Casimir inequalities for the spin-(1, ½, 1) Heisenberg three-leg ladder

Each cell n ∈ ℤ has spins aₙ, bₙ and cₙ of lengths 1, ½ and 1 (ħ = 1), and

H = Σₙ [2 (aₙ·aₙ₊₁ + bₙ·bₙ₊₁ + cₙ·cₙ₊₁) + aₙ·bₙ + bₙ·cₙ].

Bound the ground-state energy per cell, e, in exact rationals by adding angular momenta.

Bounds and percentage ranges are rounded outwards (lower ends down, upper ends up). The gap and percentages come from the printed bounds.

Averaged over n, let x = ⟨aₙ·aₙ₊₁ + cₙ·cₙ₊₁⟩/2, y = ⟨bₙ·bₙ₊₁⟩ and z = ⟨aₙ·bₙ + bₙ·cₙ⟩/2, so that e = 4x + 2y + 2z. A block here is two groups of spins, with one coupling inside each and one between them. The pairs in a group of total length A add up to [A(A + 1) − Σs(s + 1)]/2, and groups of lengths A ≥ B have a scalar product in [−B(A + 1), AB]. A block's lowest level, averaged over its images under the lattice's symmetries, is a linear inequality on the means, and a linear program combines these.

Single bonds give x ≥ −2, y ≥ −3/4 and z ≥ −1, so e ≥ −8 − 3/2 − 2 = −23/2 = −11.5.

Blocks of three spins:
- a₂·(a₁ + a₃) ≥ −1×(2 + 1), so x ≥ −3/2 (the last optimum had −2).
- b₁·(c₁ + b₂) ≥ −½×(3/2 + 1), so y + z ≥ −5/4 (was −7/4).
Then e = 4x + 2(y + z) ≥ −6 − 5/2 = −17/2 = −8.5. An optimal point is x = −3/2, y = −1/2, z = −3/4.

Blocks of four spins:
- a₂·(a₁ + b₂ + a₃) ≥ −1×(5/2 + 1), so 2x + z ≥ −7/2 (was −15/4).
- b₂·(b₁ + a₂ + b₃) ≥ −½×(2 + 1), so 2y + z ≥ −3/2 (was −7/4).
Then e = 2x + (2x + z) + (2y + z) ≥ −3 − 7/2 − 3/2 = −8. An optimal point is x = −3/2, y = −1/2, z = −1/2. Such blocks of five or six gain nothing in x, y and z alone.

All two-group blocks of up to six among seven consecutive spins (ordered a₁, b₁, c₁, a₂, …), with 10 unknowns, stay at −8.

From above, take products of blocks in which two groups at full length are coupled to their least total spin. The projection theorem gives the moments, and a bond between blocks has their product. Periods of 1, 2 and 3 cells were searched.
- Single spins, repeated every two cells: point a₁, c₁, b₂ up and b₁, a₂, c₂ down. Then x = −1, y = −1/4 and z = −1/2, so e ≤ −11/2 = −5.5.
- Pairs: nothing lower was found.
- Up to five spins: nothing lower was found.

Numerically, weighted clusters of 9 spins certify e ≥ −7.690 (0.2 s for the best cluster tried), and a matrix-product state of bond dimension 32 certifies e ≤ −7.122 (2 s). The gap between the rational bounds −8 and −11/2 is 2.50, about 35% of |e| ≈ 7.122. By the numerical bounds, the rational lower bound's own error is 12 to 36% of that gap.

The matrix-product state has x = −1.345, y = −0.366 and z = −0.505 (uncertified). Its excess over −8, which includes its own error, is the sum of each inequality's slack times its multiplier:

inequality | slack | multiplier | product
x ≥ −3/2 | 0.155 | 2 | 0.310
2x + z ≥ −7/2 | 0.305 | 1 | 0.305
2y + z ≥ −3/2 | 0.263 | 1 | 0.263

These products, from the rounded means, add up to 0.878.

With coupling J on the z bonds, e = 4x + 2y + 2Jz. Other blocks then matter too:
- b₂·(b₁ + b₃) ≥ −½×(1 + 1), so y ≥ −1/2.
- b₂·(b₁ + a₂ + c₂ + b₃) ≥ −½×(3 + 1), so y + z ≥ −1.
- b₁·(a₁ + c₁) ≥ −½×(2 + 1), so z ≥ −3/4.

J | optimal x, y, z | e ≥
0 to 2 | −3/2, −1/2, −1/2 | −7 − J
2 to 8 | −11/8, −1/4, −3/4 | −6 − (3/2)J